Laser alignment of trichloro(methoxy)methane at 50 GW/cm²

Treat trichloro(methoxy)methane (SMILES COC(Cl)(Cl)Cl) as a rigid rotor with polarizabilities 11.74, 11.23 and 10.35 Å³ along its principal axes of inertia a, b and c (B3LYP/def2-SVPD), in a linearly polarized, nonresonant laser. With no angular momentum about the polarization, a state is a function of the polarization's direction n = (x, y, z) in that frame. In GHz, with L = −i n×∇ on the unit sphere, rounded rotational constants, a coupling of 0.3163 per Å³·GW/cm² and an isotropic shift dropped,

H = 1.87 L_x² + 1.62 L_y² + 1.46 L_z² − 22x² − 13.9y².

Ignoring nuclear spin, bound the ground level E, the distance δ to the lowest level that is odd under n → −n, and the alignment ⟨x²⟩. All claims are about this model, not about experiment.

Bounds, including derived ones, are rounded outwards (lower ones down, upper ones up). Percentages come from the printed numbers.

Write X = x², Y = y² and Z = z², so that X + Y + Z = 1. Since ‖(iL_x − w·yz)ψ‖² ≥ 0, L_x² ≥ w(Z − Y) − w²YZ for any real w, and cyclically for the other axes. The choices w = (−1.25, 2.99, −1.74) give

1.87 L_x² ≥ −2.3375(Z − Y) − 2.921875YZ,
1.62 L_y² ≥ 4.8438(X − Z) − 14.482962ZX,
1.46 L_z² ≥ −2.5404(Y − X) − 4.420296XY,

so H ≥ U ≈ −14.6158X − 14.1029Y − 7.1813Z − 2.9219YZ − 14.483ZX − 4.4203XY. A quadratic on a triangle is lowest at a corner, or at a stationary point of an edge or of the inside. The corners give −14.6158, −14.1029 and −7.1813, and the stationary points −15.4734 at (0.757, 0, 0.243) and −15.4793 at (0.558, 0.442, 0). Hence E ≥ −15.480, where the potential alone gives −22.

The table shows what each square is worth, with the other w's optimized again. If the w's add to zero, U is the local energy of the exponential of a quadratic form, as in Barta's method. Slack is the distance to the best upper bound below, −14.6851518, relative to the zero-point energy 7.31.

choice | bound | slack
all three free | −15.480 | 11%
sum zero: (−1.25, 3, −1.75) | −15.482 | 11%
without 1.87 L_x² | −15.84 | 16%
without 1.62 L_y² | −18.15 | 47%
without 1.46 L_z² | −16.81 | 29%

Here the third free parameter gains almost nothing over Barta's form.

From above, |x|² has ⟨x²⟩ = 5/7 and energy 3.08·4/3 − 22·5/7 − 13.9/7, so E ≤ −13.593, too high by 15% of the zero-point energy. To converge, keep the spherical harmonics of one parity up to degree J (Ritz's upper bound), and among the rest replace the potential by −22. That lowers H and leaves only degree J + 2 coupled, while higher degrees lie above 1.46(J + 4)(J + 5) − 22.

J (even, odd) | E | odd level | δ | time
0, 1 | [−17.8, −11.9] | [−14.7, −12.8] | [−2.8, 5.0] | 10 ms
2, 3 | [−14.74, −14.55] | [−13.936, −13.908] | [0.61, 0.84] | 10 ms
4, 5 | [−14.6854, −14.6838] | [−13.93022, −13.93007] | [0.7535, 0.7554] | 10 ms
6, 7 | [−14.6851563, −14.6851518] | [−13.93019978, −13.93019951] | [0.754952, 0.754957] | 20 ms

This passes the three squares at J = 2. Without the laser δ would be 3.08, so it is now 0.25 of that. E is concave in the coefficient 22 of −x², with slope −⟨x²⟩. It is at least −14.56423 at 21.8 and −14.80683 at 22.2, and at most −14.68515 midway. So (−14.56423 + 14.68515)/0.2 ≤ ⟨x²⟩ ≤ (−14.68515 + 14.80683)/0.2, and the a axis of trichloro(methoxy)methane has 0.6046 ≤ ⟨x²⟩ ≤ 0.6084. The last Ritz state has means (0.607, 0.245, 0.149) for (X, Y, Z), uncertified.

Gaps and ratios use the printed bounds unless stated. Intermediate decimals and uncertified values are each rounded from full precision.